Ground state of 7 logarithmic charges on the half-line x > 0 beside 1 fixed charge

7 classical unit charges move on the half-line x > 0, with the pair energy −ln|x − x′|. Each also has the energy U(x) = (1/2)x − 3 ln|x|, from a uniform field and a charge 3 fixed at 0. Find the lowest energy E₀, and how close small clusters come to it from below.

Bounds are rounded outwards (lower ones down, upper ones up). Gaps come from the printed bounds.

With the order fixed, every term is convex, so the energy lies above its tangent plane and a stationary point is that sector's minimum. Following Stieltjes, let y = Π(x − x_i). The force on x_i from the other mobile charges is y″/(2y′), and must equal U′ = 1/2 − 3/x. So xy″ + (−x + 6)y′ vanishes at all 7 zeros of y, and is a multiple of y. The leading power fixes the factor as −7.

The operator acts as x ↦ −x + 6, x² ↦ −2x² + 14x, x³ ↦ −3x³ + 24x², x⁴ ↦ −4x⁴ + 36x³, x⁵ ↦ −5x⁵ + 50x⁴, x⁶ ↦ −6x⁶ + 66x⁵, x⁷ ↦ −7x⁷ + 84x⁶. Matching powers from the top, each coefficient is the one before times −84, −33, −50/3, −9, −24/5, −7/3, −6/7, so y is proportional to the Laguerre polynomial x⁷ − 84x⁶ + 2772x⁵ − 46200x⁴ + 415800x³ − 1995840x² + 4656960x − 3991680, with zeros at 1.976, 3.979, 6.597, 9.949, 14.221, 19.77, 27.508.

The energy needs only symmetric functions. The discriminant Π(x_i − x_j)² is 2³⁸·3²¹·5⁹·7⁸·11⁵, while |y(0)| = 2⁷·3⁴·5·7·11 and Σx = 84. So
E₀ = 42 − 40 ln 2 − 22.5 ln 3 − 7.5 ln 5 − 7 ln 7 − 5.5 ln 11,
which lies between −49.325244 and −49.325243.

Cluster bounds, for comparison. Averaging over all subsets of m charges, E is 42/(m(m − 1)) times the mean energy of a subset in the weaker field tU, with t = (m − 1)/6. The same equation gives a subset's minimum. The last column is the gap per pair, relative to the unit coupling.
m | t | polynomial | best positions | minimum | factor | lower bound | gap
2 | 1/6 | x² − 24x + 72 | 3.515, 20.485 | −2.96981 | 21 | −62.367 | 62%
3 | 1/3 | x³ − 36x² + 324x − 648 | 2.807, 9.916, 23.276 | −8.04639 | 7 | −56.325 | 33%
4 | 1/2 | x⁴ − 48x³ + 720x² − 3840x + 5760 | 2.454, 6.825, 13.805, 24.916 | −15.25080 | 7/2 | −53.378 | 19%
5 | 2/3 | x⁵ − 60x⁴ + 1260x³ − 11340x² + 42525x − 51030 | 2.236, 5.372, 9.94, 16.417, 26.035 | −24.54646 | 21/10 | −51.548 | 11%
6 | 5/6 | … | 2.086, 4.53, 7.874, 12.333, 18.314, 26.863 | −35.90994 | 7/5 | −50.274 | 4.5%